Ground state of 25 particles with the logarithmic repulsion −ln r in a 2D harmonic trap

25 identical classical particles move in 2 dimensions, each with the energy U = ρ²/2 at distance ρ from the centre. Each of the 300 pairs adds v = −ln r, with r the straight-line distance. Enclose the lowest energy E₀ over all configurations.

Bounds are rounded outwards (lower ones down, upper ones up). Gaps come from the printed bounds.

The tangent in r² at r = 5.01 gives v ≥ −1.1115 − 0.019921r² (rounded outwards). As Σ_pairs r² ≤ 25 Σρ², each particle is left with U − 0.498025ρ² ≥ 0, and E₀ ≥ −333.5. A regular 25-gon at ρ = 3.46 has the distances 0.867, 1.721, 2.547, 3.334, 4.067, 4.737, 5.332, 5.843, 6.261, 6.581, 6.797, 6.906. Unrounded, they give v = 0.1424, −0.5429, −0.9351, −1.204, −1.403, −1.555, −1.674, −1.765, −1.834, −1.884, −1.917, −1.932, with U = 5.9858, so E₀ ≤ −262.9.

The best of 600 numerical descents (one mirror line), with its particles grouped by ρ, and with distances and energies from the unrounded positions:
particles | ρ | azimuths φ (°) | nearest r | ΣU | Σv within
3 | 1.03 to 1.04 | 0 121 239 | 1.68 to 1.71 | 1.60909 | −1.75305
8 | 2.4 to 2.7 | 24 68 112 159 201 248 292 336 | 1.67 to 1.81 | 26.05308 | −34.54696
14 | 4.09 to 4.26 | 0 26 51 77 101 129 154 180 206 231 259 283 309 334 | 1.67 to 1.87 | 122.33783 | −148.64115
Pairs between rows add −22.50740 (1 with 2), −60.07651 (1 with 3), −160.24377 (2 with 3). The total, verified and rounded up, gives E₀ ≤ −277.768.

Let K(x, x′) = Σ_m K_m(ρ, ρ′) cos m(φ − φ′). If each K_m is a positive semidefinite form in a few functions of ρ, then Σ_ij K, with i = j included, is a sum of squares. Subtracting it and sharing the one-body terms among the pairs gives E₀ ≥ 300 min [v − 2K(x, x′) + W(x) + W(x′)] with W = [U − K(x, x)]/24. With functions adapted to the trial configuration above, a semidefinite program picks K at sampled positions, and the minimum is then bounded rigorously on small cells, and far out by the growth of U. Its dual, the relaxed optimum, is a pair distribution that no configuration need have. The table gives its (uncertified) particle count and mean ρ in zones cut midway between the rows above. Gaps are relative to 25a|v′(a)| = 25.0, with a = 1.72 the median nearest distance.
functions for m = 0, 1, … | relaxed optimum | lower bound | gap | seconds
4 2 1 1 1 | 0.18 at 0.59, 13.84 at 2.4, 10.98 at 4.43 | −287.9 | 41% | 5.0
4 3 2 2 2 1 1 1 | 5.2 at 1.44, 2.92 at 2.86, 16.88 at 3.88 | −280.34 | 10% | 4.1
6 5 4 4 3 3 2 2 1 1 1 | 2.62 at 1.05, 7.74 at 2.45, 14.64 at 4.11 | −278.076 | 1.2% | 5.5
8 7 6 6 5 5 4 4 3 3 2 2 2 1 1 1 1 | 2.72 at 1.01, 8.18 at 2.51, 14.1 at 4.17 | −277.845 | 0.31% | 12
11 9 8 8 8 7 7 6 6 5 5 4 4 4 3 3 2 2 2 2 1 1 1 | 2.63 at 0.96, 8.23 at 2.5, 14.14 at 4.17 | −277.822 | 0.22% | 30

A harmonic costs nothing on a thin ring where its own sum vanishes. On the trial's largest row, the unrounded angles give Σ_ij cos m(φ − φ′) = 0.003, 0.001, 0.04, 0.0006, 0.06, 0.08, 0.0003, 0.15, 0.14, 0.01, 0.45, 0.01, 0.43, 191.35 for m = 1 to 14. Most of the best kernel's gap of 0.054 is lost in passing from sampled positions to whole cells.

The number n of particles with ρ < 1.75 is 3 in the trial and 2.63 in the best kernel's relaxed optimum. Once n is fixed, pairs with two, one or no particles there can have separate minima. For n = 3 a new kernel gives 3 × (−0.92409944) + 66 × (−0.92568412) + 231 × (−0.92618412) ≥ −277.816. One more kernel is made for n = 0 to 2 together and one for n = 4 to 25 together (76 s in all), and each n takes the best bound from any kernel, the earlier ones included:
n | E, at least
0 | −277.740
1 | −277.770
2 | −277.806
3 | −277.816
4 | −277.784
5 | −277.736
6 to 25 | −277.688
Bounds above −277.768 rule out all but n = 1 to 4 for a ground state. In all, −277.816 ≤ E₀ ≤ −277.768, a gap of 0.19% against the tangent's 223%.